Ground state of a quantum tree with four Dirichlet ends

The wires are AB, CE, DG, FH, GJ, HK, AO, DO, FO, GO of length 1; AC, CD, CF, HI of length 3. On each, the Hamiltonian is −d²/dx². At an end marked O, ψ = 0. At the vertices A to K, ψ is continuous and its outgoing slopes add up to zero. Bound the lowest level λ₁.

Bounds are rounded outwards (lower ones down, upper ones up), and the tabulated energies are rounded up. Gaps come from the printed bounds.

The total length is 22, and cutting AB, CE, FH, GJ, HI or HK would isolate a part from O, so rearrangement onto an interval with one free end gives λ₁ ≥ π²/1936 ≥ 0.00509.

The torsion function w solves −w″ = 1. Its vertex values, named after the vertices, obey Σ(own − neighbour's)/ℓ = Σℓ/2, summed over a vertex's wires, of lengths ℓ:

14A − 6B − 2C = 15
−2A + 2B = 1
−A + 6C − D − 3E − F = 15
−2C + 14D − 6G = 15
−2C + 2E = 1
−2C + 14F − 6H = 15
−2D + 6G − 2J = 3
−6F + 14H − 2I − 6K = 15
−2H + 2I = 9
−2G + 2J = 1
−2H + 2K = 1

So (A, B, C, D, E, F, G, H, I, J, K) = (343, 377, 760, 268, 794, 547, 202, 853, 1159, 236, 887)/68.

wire | ℓ | w, with x from the first end | maximum | ∫w | ∫w²
AB | 1 | 343/68 + x − x²/2 | 5.544 at B | 5.377 | 28.9
AC | 3 | 343/68 + 241x/68 − x²/2 | 190/17 at C | 26.581 | 245.3
CD | 3 | 190/17 − 31x/34 − x²/2 | 190/17 at C | 24.926 | 220.5
CE | 1 | 190/17 + x − x²/2 | 397/34 at E | 11.510 | 132.5
CF | 3 | 190/17 + 31x/68 − x²/2 | 11.28 at x = 31/68 | 31.081 | 324.8
DG | 1 | 67/17 − 8x/17 − x²/2 | 67/17 at D | 3.539 | 12.6
FH | 1 | 547/68 + 5x − x²/2 | 12.54 at H | 10.377 | 109.4
GJ | 1 | 101/34 + x − x²/2 | 59/17 at J | 3.304 | 10.9
HI | 3 | 853/68 + 3x − x²/2 | 17.044 at I | 46.632 | 730.3
HK | 1 | 853/68 + x − x²/2 | 13.04 at K | 12.877 | 165.9
AO | 1 | 343/68 − 309x/68 − x²/2 | 5.044 at A | 2.605 | 8.9
DO | 1 | 67/17 − 117x/34 − x²/2 | 67/17 at D | 2.054 | 5.5
FO | 1 | 547/68 − 513x/68 − x²/2 | 8.044 at F | 4.105 | 22.2
GO | 1 | 101/34 − 42x/17 − x²/2 | 101/34 at G | 1.569 | 3.2

For a positive function, the least value of −w″/w is a lower bound (Barta), so λ₁ ≥ 1/max w ≥ 0.05867. As a trial state, w gives λ₁ ≤ ∫w/∫w² ≈ 186.54/2020.9, at most 0.09231.

Grounding one more vertex (ψ = 0 there) gives a lowest level of at most λ₂. The new torsion function peaks at 16.55 for A, 16.80 for B, 57/4 for C, 333/20 for D, 15.40 for E, 9 for F, 186/11 for G, 9.460 for H, 10.54 for I, 16.98 for J and 10.19 for K. With F grounded it has A = 963/226, B = 538/113, C = 909/113, D = 381/113, E = 1931/226, G = 607/226, H = 9/2, I = 9, J = 360/113, K = 5 and peaks at I, so Barta gives λ₂ ≥ 0.111.

With more digits, the energy of w is 186.539/2020.93 ≈ 0.092304, and its variance is 22/2020.93 − 0.092304² ≈ 0.002366. Temple's bound is 0.092304 − 0.002366/(0.111 − 0.092304), which leaves nothing. Each further step solves −v″ = w and replaces w by v. The table gives its energy and variance, and Temple's bound both with λ₂ ≥ 0.111 and with λ₂ ≥ 0.152, which an exact count of levels proves.

step | upper | variance | lower, with 0.111 | with 0.152 | smaller gap/upper | time so far
1 | 0.092304 | 0.002366 | no bound | 0.05266 | 43% | <1 ms
2 | 0.085114 | 0.0001812 | 0.07811 | 0.08240 | 3.2% | 2 ms
3 | 0.08342 | 4.97×10⁻⁵ | 0.08161 | 0.08269 | 0.88% | 4 ms
4 | 0.08292 | 1.47×10⁻⁵ | 0.08239 | 0.08270 | 0.27% | 6 ms

With the bound on λ₂ at 1.83 times the last energy, this converges slowly. On a wire of length ℓ, a solution of energy k² is fixed by its end values, which allows an exact count. The number of levels below k² is Σ⌊kℓ/π⌋ plus the number of negative Gaussian pivots of the vertex matrix with diagonal Σ cot kℓ and off-diagonals −1/sin kℓ.

Here every kℓ is below π, so only the pivots count.

k | pivots, A to K | count
0.2875 | 7.62, 1.75, 5.51, 7.31, 1.03, 6.54, 8.24, 5.71, 0.553, 1.87, 0.0014 | 0
0.2876 | 7.62, 1.75, 5.51, 7.30, 1.03, 6.54, 8.24, 5.71, 0.552, 1.87, −0.00025 | 1

The count alone gives 0.082656 ≤ λ₁ ≤ 0.082714. The iteration's best lower bound is sharper, so in all 0.08270 ≤ λ₁ ≤ 0.082714.